A lower bound from an effective Hamiltonian: one B=Si bond of the molecule NB=[SiH2] with its B–Si bond stretched to 2.35 Å

The molecule BH₄NSi (SMILES NB=[SiH2]), with its B–Si bond stretched from 1.82 to 2.35 Å. We keep 4 electrons in 4 localized RHF/cc-pVDZ orbitals, and freeze the other 26. Filled in the mean field: 1 = σ(B–Si), 2 = π(B–Si). Empty: 3 = π*(B–Si), 4 = σ*(B–Si).
H = Σ h_pq E_pq + ½ Σ (pq|rs) (E_pq E_rs − δ_qr E_ps), where E_pq = a†_p↑ a_q↑ + a†_p↓ a_q↓. It is defined by these rounded integrals, in millihartree, with h_pq = h_qp and (pq|rs) = (qp|rs) = (rs|pq). Any others are small, and are set to zero.
h11 = −1572, h22 = −1155, h33 = −1038, h44 = −1058, h12 = 6, h13 = −48, h14 = −33, h23 = −52, h24 = 66, h34 = −12
(11|11) = 463, (11|22) = 326, (11|33) = 344, (11|44) = 410, (22|22) = 313, (22|33) = 302, (22|44) = 308, (33|33) = 350, (33|44) = 332, (44|44) = 404
(12|12) = 56, (13|13) = 31, (14|14) = 85, (23|23) = 88, (24|24) = 18, (34|34) = 41
(11|12) = −15, (11|13) = 23, (11|14) = 34, (11|23) = 36, (11|24) = −37, (11|34) = 18, (22|12) = 9, (22|13) = −12, (22|14) = −2, (22|23) = −7, (22|24) = −22, (22|34) = −2, (33|12) = −22, (33|13) = −6, (33|14) = 40, (33|23) = 47, (33|24) = −12, (33|34) = 22, (44|12) = −3, (44|13) = 27, (44|14) = 21, (44|23) = 10, (44|24) = −22, (44|34) = 11
(12|13) = 13, (12|14) = −30, (12|23) = −49, (12|24) = −3, (12|34) = 6, (13|14) = 2, (13|23) = −9, (13|24) = 6, (13|34) = 12, (14|23) = 51, (14|24) = −2, (14|34) = 37, (23|24) = −6, (23|34) = 27, (24|34) = −4

The aim is a lower bound on the lowest singlet level from a small matrix. The search is for the few configurations that have to be treated exactly. The exact low levels and their states were computed first, by diagonalization. No proof relies on them, but they were used to pose the problem, and help to choose where to start, which bounds to try or keep and when to stop. A ket such as |2u0d⟩ is the normalized, spin-adapted configuration with those occupations n1, n2, …, where u and d are single electrons that raise and lower the running spin by ½ (Condon–Shortley phases, creators in orbital order). Numbers are shown rounded, so 0.00 need not be exactly zero, and bounds are rounded outwards. Any number whose inputs aren't all shown comes from unrounded values, and a list of the lowest or largest may stop within a tie.

Setting up
E₁ ≤ E₂ ≤ … are the levels of H on the 20 singlet configurations of 4 electrons.
Measure energies from ⟨2200|H|2200⟩ = 2h11 + 2h22 + (11|11) + (22|22) + 4(11|22) − 2(12|12) = −2·1572 − 2·1155 + 463 + 313 + 4·326 − 2·56 = −3486. The mean field of |2200⟩, F_pq = h_pq + Σ_r n_r [(pq|rr) − ½(pr|rq)], has F11 = −513, F22 = −246, F33 = 135, F44 = 275 and F34 = 24.
The lowest diagonal energies:
  |2200⟩ at 0
  ⟨2u0d|H|2u0d⟩ = F44 − F22 − (22|44) + 2(24|24) = 275 + 246 − 308 + 2·18 = 249 (π → σ*)
  ⟨2ud0|H|2ud0⟩ = F33 − F22 − (22|33) + 2(23|23) = 135 + 246 − 302 + 2·88 = 255 (π → π*)
  ⟨u2d0|H|u2d0⟩ = F33 − F11 − (11|33) + 2(13|13) = 135 + 513 − 344 + 2·31 = 366 (σ → π*)

Round 1
Gershgorin's theorem, with positive weights w, comes from a square (w_g c_f ± w_f c_g)² in the amplitudes of each two coupled configurations. Outside a chosen model space, it puts H above the diagonal matrix G_f = H_ff − R_f/w_f, with R_f = Σ |H_fg| w_g over the others outside. If the model space has m configurations, then by min-max level m + 1 is at least the lowest row G_f.
Take |2200⟩ as the model space. To reach a target t, start at w = 1 and keep raising each weight to the first whole number above R_f/(H_ff − t).
Take the target t = 0.2 H_ff − 110, the best for the fold below of ten that were tried, each raised by bisection as far as limited weights allow. Eight rows fall short, the worst needing 393/309 = 1.3 for |2u0d⟩, 632/314 = 2.0 for |2ud0⟩ and 810/424 = 1.9 for |2020⟩. The weights settle at 36 for |2ud0⟩; 32 for |2020⟩; 22 for |2u0d⟩; 21 for |udud⟩; 19 for |20ud⟩ and |u02d⟩; 7 to 18 for 13 more. For example:
  |2ud0⟩: 255 − (76·32 to |2020⟩ + 96·19 to |u02d⟩ + 6827 to 14 others)/36 = −53
Let i and j run over a model space, and on the span of the other configurations let H be at least a diagonal matrix with entries b_f > e. Completing the square in their amplitudes folds them into the effective Hamiltonian M_ij = H_ij − Σ_f H_if H_fj/(b_f − e) (Löwdin's partitioning). As H − e has no more negative eigenvalues than M − e, and M falls as e rises, level k is at least the lesser of e and M's k-th eigenvalue.
Fold into |2200⟩, with b_f = 0.2 H_ff − 110 and e = −153. This e is a round value near the best one, which was found numerically. The largest terms:
  |2020⟩: coupling 88; H_ff = 393, b_f − e = 122
  |uudd⟩: coupling 78; H_ff = 699, b_f − e = 183
  |udud⟩: coupling −57; H_ff = 671, b_f − e = 177
  |0202⟩: coupling 85; H_ff = 973, b_f − e = 238
Then:
  M11 = 0 − 88²/122 − 78²/183 − 85²/238 − … = −154.11
So E₁ ≥ −154.2.
A configuration with the coupling v to M's eigenvector costs the bound v²/(b_f − e), against a second-order estimate of v²/(H_ff − e). Moving it into the model space should save about the difference, but moving in a low configuration may instead raise every b_f.
Candidates:
  |2ud0⟩: H_ff = 255, v = 0, cost 0, estimate 0
  |2020⟩: H_ff = 393, v = 88, cost 64, estimate 14
  |uudd⟩: H_ff = 699, v = 78, cost 33, estimate 7.1
Moving in each one, with a new scan of the targets for each:
  |2ud0⟩, with t = 0.2 H_ff − 30: E₁ ≥ −128
  |2020⟩, with t = 0.3 H_ff − 80: E₁ ≥ −86
  |uudd⟩, with t = −30: E₁ ≥ −109

Round 2
Take |2200⟩ and |2020⟩ as the model space.
Take the target t = 0.3 H_ff − 80. Seven rows fall short, the worst needing 354/254 = 1.4 for |2u0d⟩, 555/258.5 = 2.1 for |2ud0⟩ and 765/550 = 1.4 for |udud⟩. The weights settle at 29 for |2ud0⟩; 18 for |2u0d⟩ and |u20d⟩; 17 for |udud⟩; 15 for |20ud⟩ and |u02d⟩; 13 for |uudd⟩; 5 to 12 for 11 more. For example:
  |2ud0⟩: 255 − (96·18 to |u20d⟩ + 96·15 to |u02d⟩ + 4323 to 13 others)/29 = −3
Fold into |2200⟩ and |2020⟩, with b_f = 0.3 H_ff − 80 and e = −86. The largest terms:
  |2ud0⟩: couplings 0, 76; H_ff = 255, b_f − e = 82.5
  |20ud⟩: couplings −8.5, 62; H_ff = 474, b_f − e = 148
  |u2d0⟩: couplings 0, 69; H_ff = 366, b_f − e = 116
  |uudd⟩: couplings 78, 88; H_ff = 699, b_f − e = 216
  |u02d⟩: couplings 0, 98; H_ff = 905, b_f − e = 277.5
Then:
  M11 = 0 − 78²/216 − 85²/298 − 57²/207 − … = −75.3
  M22 = 393 − 76²/82.5 − 69²/116 − 88²/216 − … = 81.1
  M12 = 88 − 78·88/216 − 57·39/207 − 31·56/244.5 + … = 41.9
M's lower triangle:
  |2200⟩: −75.31
  |2020⟩: 41.94, 81.1
Its eigenvalues are −85.85 and 91.6. So E₁ ≥ −86.
The eigenvector for E₁ is (0.97, −0.24). Candidates:
  |2ud0⟩: H_ff = 255, v = −18.6, cost 4.2, estimate 1.0
  |2u0d⟩: H_ff = 249, v = −9.3, cost 1.1, estimate 0.26
  |uudd⟩: H_ff = 699, v = 54, cost 14, estimate 3.7
  |udud⟩: H_ff = 671, v = −46, cost 10, estimate 2.8
  |0202⟩: H_ff = 973, v = 82.4, cost 23, estimate 6.4
Moving in each pair, with a new scan of the targets for each:
  |2ud0⟩ and |2u0d⟩, with t = 0.6 H_ff − 150: E₁ ≥ −64.5
  |2ud0⟩ and |uudd⟩, with t = 0.5 H_ff − 70: E₁ ≥ −53.4
  |2ud0⟩ and |udud⟩, with t = 0.5 H_ff − 40: E₁ ≥ −54.7
  |2ud0⟩ and |0202⟩, with t = 0.4 H_ff − 30: E₁ ≥ −53.5
  |2u0d⟩ and |uudd⟩, with t = 70: E₁ ≥ −66.5
  |2u0d⟩ and |udud⟩, with t = 10: E₁ ≥ −68.5
  |2u0d⟩ and |0202⟩, with t = 60: E₁ ≥ −65.9
  |uudd⟩ and |udud⟩, with t = 80: E₁ ≥ −67.1
  |uudd⟩ and |0202⟩, with t = 60: E₁ ≥ −61.1
  |udud⟩ and |0202⟩, with t = 80: E₁ ≥ −61.3

Round 3
Take |2200⟩, |2020⟩, |2ud0⟩ and |uudd⟩ as the model space.
Take the target t = 0.5 H_ff − 70. Six rows fall short, the worst needing 283/194.5 = 1.5 for |2u0d⟩, 415/307 = 1.4 for |20ud⟩ and 617/405.5 = 1.5 for |udud⟩. The weights settle at 39 for |2u0d⟩; 37 for |udud⟩; 33 for |20ud⟩; 31 for |u20d⟩; 28 for |u02d⟩; 24 for |u2d0⟩; 9 to 22 for 10 more. For example:
  |2u0d⟩: 249 − (88·37 to |udud⟩ + 42·20 to |0202⟩ + 3309 to 10 others)/39 = 59
Fold into |2200⟩, |2020⟩, |2ud0⟩ and |uudd⟩, with b_f = 0.5 H_ff − 70 and e = −53.4. The largest terms:
  |2u0d⟩: couplings 0, 38, 14, 58; H_ff = 249, b_f − e = 108
  |u2d0⟩: couplings 0, 69, 4, 39; H_ff = 366, b_f − e = 166
  |u20d⟩: couplings 0, 0, 96, −11; H_ff = 548, b_f − e = 257
  |udud⟩: couplings −57, −39, −40, −107; H_ff = 671, b_f − e = 319
  |u02d⟩: couplings 0, 98, 96, 34; H_ff = 905, b_f − e = 436
  |0202⟩: couplings 85, 0, 0, 88; H_ff = 973, b_f − e = 470
Then:
  M11 = 0 − 85²/470 − 57²/319 − 31²/381 − … = −30.3
  M22 = 393 − 69²/166 − 98²/436 − 62²/220 − … = 256.4
  M33 = 255 − 96²/257 − 96²/436 − 85²/579 − … = 154.6
  M44 = 699 − 107²/319 − 58²/108 − 88²/470 − … = 587.0
  M24 = 88.3 − 38·58/108 − 69·39/166 − 39·107/319 + … = 14.1
M's lower triangle:
  |2200⟩: −30.26
  |2020⟩: 78.9, 256.43
  |2ud0⟩: −1.3, 24.2, 154.6
  |uudd⟩: 45.1, 14.1, 0.0, 587.0
Its eigenvalues are −53.3, 150.5, 279.1 and 591.5. So E₁ ≥ −53.4.
The eigenvector for E₁ is (0.97, −0.25, 0.03, −0.06). Candidates:
  |2u0d⟩: H_ff = 249, v = −12.5, cost 1.5, estimate 0.52
  |ud20⟩: H_ff = 588, v = 26, cost 2.5, estimate 1.1
  |udud⟩: H_ff = 671, v = −40, cost 5.1, estimate 2.2
  |0202⟩: H_ff = 973, v = 76.6, cost 12, estimate 5.7
Moving in each pair, with a new scan of the targets for each, but keeping equal weights where they do nearly as well:
  |2u0d⟩ and |ud20⟩, with t = 0.6 H_ff − 90: E₁ ≥ −50.3
  |2u0d⟩ and |udud⟩, with equal weights: E₁ ≥ −49.6
  |2u0d⟩ and |0202⟩, with t = 0.3 H_ff + 110: E₁ ≥ −45.8
  |ud20⟩ and |udud⟩, with t = 0.5 H_ff + 10: E₁ ≥ −48.3
  |ud20⟩ and |0202⟩, with t = 0.4 H_ff + 30: E₁ ≥ −45.6
  |udud⟩ and |0202⟩, with t = 210: E₁ ≥ −46.6

Round 4
Take |2200⟩, |2020⟩, |2ud0⟩, |uudd⟩, |ud20⟩ and |0202⟩ as the model space.
Take the target t = 0.4 H_ff + 30. Six rows fall short, the worst needing 228/119 = 1.9 for |2u0d⟩, 409/254 = 1.6 for |20ud⟩ and 539/373 = 1.4 for |udud⟩. The weights settle at 40 for |2u0d⟩; 29 for |udud⟩; 28 for |20ud⟩; 23 for |u20d⟩; 19 for |u2d0⟩ and |u02d⟩; 15 for |ud02⟩; 5 to 14 for 7 more. For example:
  |2u0d⟩: 249 − (88.4·29 to |udud⟩ + 39·14 to |u0d2⟩ + 1632 to 8 others)/40 = 130.5
Fold into |2200⟩, |2020⟩, |2ud0⟩, |uudd⟩, |ud20⟩ and |0202⟩, with b_f = 0.4 H_ff + 30 and e = −45.6. The largest terms:
  |2u0d⟩: couplings 0, 38, 14, 58, −12, 42; H_ff = 249, b_f − e = 175
  |u2d0⟩: couplings 0, 69, 4, 39, 2, 52; H_ff = 366, b_f − e = 222
  |u20d⟩: couplings 0, 0, 96, −11, −27, −18; H_ff = 548, b_f − e = 295
  |udud⟩: couplings −57, −39, −40, −107, 40, −39; H_ff = 671, b_f − e = 344
  |u02d⟩: couplings 0, 98, 96, 34, −52, 0; H_ff = 905, b_f − e = 438
  |0ud2⟩: couplings 0, 0, 85, 36, −37, −49; H_ff = 1192, b_f − e = 552
  |0022⟩: couplings 0, 85, 0, 78, −2.8, 88; H_ff = 1294, b_f − e = 593
Then:
  M11 = 0 − 57²/344 − 31²/394 − 18²/301 − … = −13.3
  M22 = 393 − 98²/438 − 69²/222 − 62²/265 − … = 286.5
  M33 = 255 − 96²/295 − 96²/438 − 85²/552 − … = 171.8
  M44 = 699 − 107²/344 − 58²/175 − 78²/593 − … = 620.2
  M26 = 0 − 69·52/222 − 85·88/593 − 38·42/175 + … = −67.8
M's lower triangle:
  |2200⟩: −13.3
  |2020⟩: 76.7, 286.5
  |2ud0⟩: −3.6, 40.86, 171.8
  |uudd⟩: 61.8, 28.7, 5.5, 620.2
  |ud20⟩: 21.7, −38.0, −18.9, 10.2, 559.4
  |0202⟩: 71.8, −67.8, 9.2, 40.7, 6.8, 897.9
Its lowest eigenvalues are −45.5, 161.2, 300.4, 565.1 and 625.1. So E₁ ≥ −45.6.
The eigenvector for E₁ is (0.96, −0.25, 0.06, −0.07, −0.05, −0.09). Candidates:
  |2u0d⟩: H_ff = 249, v = −15.9, cost 1.4, estimate 0.86
  |u2d0⟩: H_ff = 366, v = −24, cost 2.7, estimate 1.4
  |udud⟩: H_ff = 671, v = −38, cost 4.2, estimate 2.0
  |0022⟩: H_ff = 1294, v = −34.2, cost 2.0, estimate 0.87
Moving in each pair, with a new scan of the targets for each:
  |2u0d⟩ and |u2d0⟩, with t = 250: E₁ ≥ −43.48
  |2u0d⟩ and |udud⟩, with t = 280: E₁ ≥ −42.79
  |2u0d⟩ and |0022⟩, with t = 0.3 H_ff + 140: E₁ ≥ −43.59
  |u2d0⟩ and |udud⟩, with t = 190: E₁ ≥ −44.00
  |u2d0⟩ and |0022⟩, with t = 140: E₁ ≥ −43.58
  |udud⟩ and |0022⟩, with t = 0.4 H_ff + 90: E₁ ≥ −44.30

Round 5
Take |2200⟩, |2020⟩, |2ud0⟩, |uudd⟩, |ud20⟩, |0202⟩, |2u0d⟩ and |udud⟩ as the model space.
Take the target t = 280. Three rows fall short, needing 141/86 = 1.6 for |u2d0⟩, 355/194 = 1.8 for |20ud⟩ and 365/268 = 1.4 for |u20d⟩. The weights settle at 3 for |u2d0⟩, |20ud⟩ and |u20d⟩; 2 for |u02d⟩; 1 elsewhere. For example:
  |20ud⟩: 474 − (78·2 to |u02d⟩ + 49·3 to |u20d⟩ + 234 to 8 others)/3 = 295
Fold into |2200⟩, |2020⟩, |2ud0⟩, |uudd⟩, |ud20⟩, |0202⟩, |2u0d⟩ and |udud⟩, with b_f = G_f and e = −42.79. The largest terms:
  |20ud⟩: couplings −8.5, 62, 37, 8.6, 6, 0, 13, −40; H_ff = 474, b_f − e = 338
  |u2d0⟩: couplings 0, 69, 4, 39, 2, 52, 6, −58; H_ff = 366, b_f − e = 351
  |u20d⟩: couplings 0, 0, 96, −11, −27, −18, −1, 30; H_ff = 548, b_f − e = 400
  |u02d⟩: couplings 0, 98, 96, 34, −52, 0, 9, −44; H_ff = 905, b_f − e = 519
  |u0d2⟩: couplings 0, −52, 2, −31, 4, −69, −39, 63; H_ff = 897, b_f − e = 561
  |0u2d⟩: couplings 0, −42, −2, −12, 30, −38, 31, 115; H_ff = 1012, b_f − e = 729
  |0ud2⟩: couplings 0, 0, 85, 36, −37, −49, −2, 0.71; H_ff = 1192, b_f − e = 412
  |0022⟩: couplings 0, 85, 0, 78, −2.8, 88, 0, −57; H_ff = 1294, b_f − e = 1011
Then:
  M11 = 0 − 31²/605 − 18²/340 − 8.5²/338 − … = −2.80
  M22 = 393 − 98²/519 − 69²/351 − 62²/338 − … = 324.89
  M33 = 255 − 96²/400 − 96²/519 − 85²/412 − … = 185.43
  M44 = 699 − 78²/1011 − 39²/351 − 36²/412 − … = 679.91
  M28 = −39 + 69·58/351 + 98·44/519 + 62·40/338 + … = 4.16
M's lower triangle:
  |2200⟩: −2.80
  |2020⟩: 84.52, 324.89
  |2ud0⟩: 2.28, 53.17, 185.43
  |uudd⟩: 79.22, 64.66, 22.01, 679.91
  |ud20⟩: 14.25, −48.98, −25.11, −5.92, 565.91
  |0202⟩: 79.79, −36.96, 18.01, 77.02, −3.58, 927.44
  |2u0d⟩: 0.65, 31.08, 9.74, 55.01, −10.61, 39.35, 241.69
  |udud⟩: −58.80, 4.16, −30.96, −87.04, 29.66, −12.67, −83.79, 620.28
Its lowest eigenvalues are −42.78, 168.04, 218.32, 332.45 and 556.39. So E₁ ≥ −42.79.

A trial state for E₁
Let ψ be the normalized lowest state in a trial space of selected configurations, with the mean μ (an upper bound), the residual r = (H − μ)ψ and the variance σ² = |r|². Select |2200⟩, |2020⟩, |2ud0⟩, |uudd⟩, |ud20⟩, |0202⟩, |2u0d⟩ and |udud⟩. Then μ = −34.89 and σ² = 3690. Here ψ = 0.97|2200⟩ − 0.20|2020⟩ − 0.08|0202⟩ + 0.07|2u0d⟩ − 0.07|uudd⟩ + 0.07|udud⟩ + 0.06|2ud0⟩ + ….
The largest |r| are 33 on |0022⟩, 24 on |u2d0⟩ and 21 on |20ud⟩. Totals above each cut:
  above 30: one configuration, gain 0.81, share 29%
  above 20: four configurations, gain 3.5, share 68%
  above 10: eight configurations, gain 4.7, share 97%
  above 5: 11 configurations, gain 4.9, share 99.7%
Here the gains are second-order estimates, and the shares are parts of |r|². Add all above 10, and then any whose new residuals are above it, which takes the trial space from eight to 17 configurations. Then μ = −39.79997 and σ² = 127.

Result
So E₁ lies in [−42.79, −39.7], a window of 3.09. Diagonalization gives E₁ = −39.970 and E₂ = 184 (computed).

A second case: 3 electrons in a doublet, with the same Hamiltonian

The aim is a lower bound on the lowest doublet level from a small matrix. The search is for the few configurations that have to be treated exactly. Again the exact levels and states were used to pose the problem, and help to choose where to start, which bounds to try or keep and when to stop.

Setting up
E₁ ≤ E₂ ≤ … are the levels of H on the 20 doublet configurations of 3 electrons.
Measure energies from ⟨2u00|H|2u00⟩ = 2h11 + h22 + (11|11) + 2(11|22) − (12|12) = −2·1572 − 1155 + 463 + 2·326 − 56 = −3240. The mean field of |2u00⟩ has F11 = −811, F22 = −402.5, F33 = −123, F44 = −24, F13 = −12.5, F24 = 11 and F34 = 23, with the rest at most 4.5 in size.
The lowest diagonal energies:
  |2u00⟩ at 0
  ⟨20u0|H|20u0⟩ = F33 − F22 + ½(22|22) − (22|33) + ½(23|23) = −123 + 402.5 + ½·313 − 302 + ½·88 = 178 (π → π*)
  ⟨200u|H|200u⟩ = F44 − F22 + ½(22|22) − (22|44) + ½(24|24) = −24 + 402.5 + ½·313 − 308 + ½·18 = 236 (π → σ*)
  ⟨u200|H|u200⟩ = F22 − F11 + ½(22|22) − (11|22) + ½(12|12) = −402.5 + 811 + ½·313 − 326 + ½·56 = 267 (σ → π)

Round 1
Take |2u00⟩ as the model space.
Take the target t = 0.5 H_ff − 160, the best for the fold below of ten that were tried, each raised by bisection as far as limited weights allow. Seven rows fall short, the worst needing 554/249 = 2.2 for |20u0⟩, 432/293.5 = 1.5 for |u200⟩ and 554/459.5 = 1.2 for |u020⟩. The weights settle at 27 for |20u0⟩; 22 for |u200⟩; 17 for |u020⟩; 15 for |ud0u⟩; 14 for |udu0⟩, |uud0⟩ and |uu0d⟩; 6 to 13 for 12 more. For example:
  |20u0⟩: 178 − (49·22 to |u200⟩ + 62·14 to |uu0d⟩ + 4768 to 14 others)/27 = −71
Fold into |2u00⟩, with b_f = 0.5 H_ff − 160 and e = −83. This e is a round value near the best one, which was found numerically. The largest terms:
  |uud0⟩: coupling 45; H_ff = 450.5, b_f − e = 148
  |udu0⟩: coupling −43; H_ff = 443.5, b_f − e = 145
  |u0ud⟩: coupling −62; H_ff = 690, b_f − e = 268
  |0u02⟩: coupling 85; H_ff = 971, b_f − e = 408.5
Then:
  M11 = 0 − 85²/408.5 − 62²/268 − 45²/148 − … = −84.7
So E₁ ≥ −84.7.
Candidates:
  |20u0⟩: H_ff = 178, v = 7, cost 4.1, estimate 0.19
  |200u⟩: H_ff = 236, v = 22, cost 12, estimate 1.5
  |u200⟩: H_ff = 267, v = 0, cost 0, estimate 0
  |uud0⟩: H_ff = 450.5, v = 45, cost 14, estimate 3.8
  |0u02⟩: H_ff = 971, v = 85, cost 18, estimate 6.9
Moving in each pair, with a new scan of the targets for each:
  |20u0⟩ and |200u⟩, with t = 0.7 H_ff − 190: E₁ ≥ −55.6
  |20u0⟩ and |u200⟩, with t = 0.4 H_ff + 10: E₁ ≥ −55.8
  |20u0⟩ and |uud0⟩, with t = 80: E₁ ≥ −51.3
  |20u0⟩ and |0u02⟩, with t = 0.4 H_ff − 30: E₁ ≥ −52.4
  |200u⟩ and |u200⟩, with t = 50: E₁ ≥ −58.2
  |200u⟩ and |uud0⟩, with t = 20: E₁ ≥ −52.5
  |200u⟩ and |0u02⟩, with t = 0.5 H_ff − 140: E₁ ≥ −61.7
  |u200⟩ and |uud0⟩, with t = 50: E₁ ≥ −53.2
  |u200⟩ and |0u02⟩, with t = 0.4 H_ff − 60: E₁ ≥ −56.9
  |uud0⟩ and |0u02⟩, with t = 0.4 H_ff − 90: E₁ ≥ −54.4

Round 2
Take |2u00⟩, |20u0⟩ and |uud0⟩ as the model space.
Take the target t = 80. Two rows fall short, needing 265/156 = 1.7 for |200u⟩ and 354/187 = 1.9 for |u200⟩. The weights settle at 3 for |u200⟩; 2 for |200u⟩, |udu0⟩, |uu0d⟩, |ud0u⟩ and |u020⟩; 1 elsewhere. For example:
  |u200⟩: 267 − (88·2 to |u020⟩ + 47.4·2 to |ud0u⟩ + 265 to 12 others)/3 = 88
Fold into |2u00⟩, |20u0⟩ and |uud0⟩, with b_f = G_f and e = −51.3. The largest terms:
  |u200⟩: couplings 0, 49, −28; H_ff = 267, b_f − e = 140
  |udu0⟩: couplings −43, −37, −49; H_ff = 443.5, b_f − e = 274
  |u0ud⟩: couplings −62, −50, 50.5; H_ff = 690, b_f − e = 288
  |020u⟩: couplings 30, 0, 62; H_ff = 783, b_f − e = 227
  |0u02⟩: couplings 85, 0, −45; H_ff = 971, b_f − e = 624
Then:
  M11 = 0 − 62²/288 − 85²/624 − 43²/274 − … = −45.9
  M22 = 178 − 49²/140 − 62²/318 − 85²/686 − … = 97.4
  M33 = 450.5 − 62²/227 − 49²/274 − 50.5²/288 − … = 389.0
  M12 = 7 − 62·50/288 − 43·37/274 − 22·22/135 + … = −13.6
  M23 = 11.0 + 49·28/140 + 50·50.5/288 − 37·49/274 + … = 21.8
M's lower triangle:
  |2u00⟩: −45.9
  |20u0⟩: −13.6, 97.4
  |uud0⟩: 39.9, 21.8, 389.02
Its eigenvalues are −51.2, 97.6 and 394.1. So E₁ ≥ −51.3.
The eigenvector for E₁ is (0.99, 0.10, −0.10). Candidates:
  |200u⟩: H_ff = 236, v = 24.8, cost 4.6, estimate 2.1
  |u200⟩: H_ff = 267, v = 7.8, cost 0.44, estimate 0.19
  |udu0⟩: H_ff = 443.5, v = −42, cost 6.4, estimate 3.6
  |u0ud⟩: H_ff = 690, v = −72, cost 18, estimate 7.0
  |0u02⟩: H_ff = 971, v = 88.45, cost 13, estimate 7.65
Moving in each pair, with a new scan of the targets for each, but keeping equal weights where they do nearly as well:
  |200u⟩ and |u200⟩, with equal weights: E₁ ≥ −38.8
  |200u⟩ and |udu0⟩, with t = 110: E₁ ≥ −35.4
  |200u⟩ and |u0ud⟩, with t = 90: E₁ ≥ −32.5
  |200u⟩ and |0u02⟩, with t = 90: E₁ ≥ −32.9
  |u200⟩ and |udu0⟩, with t = 0.6 H_ff − 50: E₁ ≥ −41.2
  |u200⟩ and |u0ud⟩, with t = 150: E₁ ≥ −35.2
  |u200⟩ and |0u02⟩, with t = 170: E₁ ≥ −34.8
  |udu0⟩ and |u0ud⟩, with t = 110: E₁ ≥ −31.7
  |udu0⟩ and |0u02⟩, with t = 150: E₁ ≥ −33.5
  |u0ud⟩ and |0u02⟩, with t = 90: E₁ ≥ −30.9

Round 3
Take |2u00⟩, |20u0⟩, |uud0⟩, |u0ud⟩ and |0u02⟩ as the model space.
Take the target t = 90. Two rows fall short, needing 190/146 = 1.3 for |200u⟩ and 345/177 = 1.9 for |u200⟩. The weights settle at 3 for |u200⟩; 2 for |200u⟩, |udu0⟩, |uu0d⟩, |ud0u⟩ and |u020⟩; 1 elsewhere. For example:
  |u200⟩: 267 − (88·2 to |u020⟩ + 47.4·2 to |ud0u⟩ + 256 to 10 others)/3 = 91
Fold into |2u00⟩, |20u0⟩, |uud0⟩, |u0ud⟩ and |0u02⟩, with b_f = G_f and e = −30.9. The largest terms:
  |200u⟩: couplings 22, 22, −7.3, −45, 30; H_ff = 236, b_f − e = 152
  |u200⟩: couplings 0, 49, −28, −7.3, 2; H_ff = 267, b_f − e = 122
  |udu0⟩: couplings −43, −37, −49, 11, −26; H_ff = 443.5, b_f − e = 272
  |uu0d⟩: couplings 1.2, −62, 2, −21, 13; H_ff = 494.5, b_f − e = 315
  |u0du⟩: couplings −28, −12, −41, 38, −40; H_ff = 626, b_f − e = 261
  |020u⟩: couplings 30, 0, 62, 0, −22; H_ff = 783, b_f − e = 228
Then:
  M11 = 0 − 43²/272 − 30²/228 − 22²/152 − … = −19.5
  M22 = 178 − 49²/122 − 62²/315 − 85²/713 − … = 103.9
  M33 = 450.5 − 62²/228 − 49²/272 − 28²/122 − … = 402.7
  M44 = 690 − 45²/152 − 38²/261 − 34²/261 − … = 659.0
  M13 = 45.3 − 30·62/228 − 43·49/272 − 28·41/261 + … = 24.0
M's lower triangle:
  |2u00⟩: −19.5
  |20u0⟩: −2.0, 103.88
  |uud0⟩: 24.0, 14.7, 402.7
  |u0ud⟩: −51.5, −40.2, 47.8, 659.0
  |0u02⟩: 73.0, −3.7, −48.3, −37.8, 947.3
Its eigenvalues are −30.9, 100.2, 395.7, 664.8 and 963.5. So E₁ ≥ −30.9.

A trial state for E₁
Select |2u00⟩, |20u0⟩, |uud0⟩, |u0ud⟩ and |0u02⟩. Then μ = −18.1 and σ² = 3160. Here ψ = 0.99|2u00⟩ − 0.11|uud0⟩ + 0.09|u0ud⟩ − 0.09|0u02⟩ − 0.01|20u0⟩.
The largest |r| are 34 on |udu0⟩, 25 on |0u20⟩ and 24 on |020u⟩. Totals above each cut:
  above 30: one configuration, gain 2.4, share 36%
  above 20: three configurations, gain 3.9, share 75%
  above 10: six configurations, gain 5.4, share 95%
  above 3: 10 configurations, gain 5.7, share 99.6%
Add all above 10, which takes the trial space from five to 11 configurations. Then μ = −23.7 and σ² = 223.

Result
So E₁ lies in [−30.9, −23.7], a window of 7.2. Diagonalization gives E₁ = −24.05 and E₂ = 119 (computed).